Band bottom of a rectangular array of antidots with plane group p2gg

A particle in the infinite continuum has H = −∇²/(4π²) + V. The cell is spanned by perpendicular vectors of lengths 1 and 1.5. With centres in fractional coordinates, V = 10 in squares of side 0.4 (parallel to the axes) centred at (0.2, 0.3), (0.3, 0.8), (0.7, 0.2) and (0.8, 0.7); and V = 0 elsewhere. Bound its least energy E₀.

Bounds are rounded outwards (lower ones down, upper ones up), and each term in a sum's upper bound is rounded up. Percentage widths come from the printed numbers.

The squares fill f = 4×0.4²/1.5 ≈ 0.42667 of the cell. So ⟨V⟩ ≈ 4.2667, its variance is σ² ≈ 24.46, and 0 ≤ E₀ ≤ 4.27. Wave vectors are listed in the reciprocal basis, so exp(2πi G·r) is periodic for integers G = (h, j), and |G|² = h² + (4/9)j². The ground state is periodic, and every wave but the constant has kinetic energy t = |G|² ≥ 4/9. Temple's bound fails, since 4/9 doesn't exceed ⟨V⟩. Capping all those t at 4/9 lowers H to 4/9 + V minus 4/9 times the projector on the constant. So E is a lower bound if 4/9 + V − E is positive, with harmonic mean at least 4/9. At E = 0.18 that mean is 1/(0.42667/(4/9 + 9.82) + 0.57333/(4/9 − 0.18)) ≈ 0.453.

The Fourier coefficients are V(G) = V f F S, where F is the product of sin x/x at x = π × side × each Cartesian component of G, and S is the mean of exp(−2πi G·r) over the centres. Let w sum |V(G)|² over a set of equivalent G, so that by Parseval the w total σ². Among the first shells, it vanishes for (0, 1), (1, 0) and (0, 3). Off the constant, H ≥ t, so by the Schur complement any E below 4/9 with Σ w/(t − E) ≤ ⟨V⟩ − E is a lower bound. Try E = −1.4, with F and w calculated from unrounded values:

G | count | t | F | S | w | w/(t + 1.4) ≤
(1, 1) | 4 | 13/9 | 0.671 | −0.095 | 0.299 | 0.106
(0, 2) | 2 | 16/9 | 0.594 | −0.809 | 8.3956 | 2.642
(1, 2) | 4 | 25/9 | 0.449 | 0.559 | 4.592 | 1.100
(2, 0) | 2 | 4 | 0.234 | −0.809 | 1.303 | 0.242
(2, 1) | 4 | 40/9 | 0.207 | −0.559 | 0.979 | 0.168

The remaining 8.891, or 36% of σ², has t ≥ 5 and adds at most 1.390. The total, 5.648, is under ⟨V⟩ − E ≥ 5.666, so E₀ ≥ −1.4, which is worse than 0.18, and even than min V.

Now keep all waves below t = Λ, and write [g] for a function's matrix in them. Schur's bound subtracts ([V²] − [V]²)/(Λ − E) from [V]. Capping the kinetic energy at Λ replaces [V] by [1/(Λ + V − E)]⁻¹ − Λ + E, since a positive g is at least [1/g]⁻¹. Either way, E is a lower bound if t plus that matrix has no eigenvalue below E.

waves | Λ | Ritz (upper) | Schur | capped | width/(⟨V⟩ − E₀) | time
1 | 4/9 | 4.27 | −2.95 | 0.18 | 134% | 5 ms
9 | 16/9 | 2.25 | −2.05 | 0.68 | 51% | 6 ms
27 | 52/9 | 1.30 | 0.32 | 1.01 | 9.5% | 7 ms
65 | 136/9 | 1.26 | 1.09 | 1.15 | 3.6% | 13 ms
199 | 388/9 | 1.221 | 1.194 | 1.197 | 0.79% | 79 ms
599 | 128 | 1.2136 | 1.2087 | 1.2089 | 0.15% | 0.8 s

So 1.2089 ≤ E₀ ≤ 1.2136. The table's percentages take ⟨V⟩ − E₀ as 3.0531. From 65 waves on, the width falls about as Λ^−1.5. The Ritz state has kinetic energy 0.87, and 3.4% of its weight in the squares, which fill 43%.

Second-order perturbation theory has Σw/t ≈ 0.207 + 4.723 + 1.653 + 0.326 + 0.220, plus at most 1.779. Its energy, in [−4.65, −2.86], is provably too low.

At other strengths:

V scaled by | ⟨V⟩ | capped, one wave | E₀ from 199 waves
−1 | −4.27 | −9.76 | [−8.137, −8.107]
0.25 | 1.07 | 0.17 | [0.679, 0.683]
1 | 4.27 | 0.18 | [1.197, 1.221]
4 | 17.07 | 0.18 | [1.546, 1.643]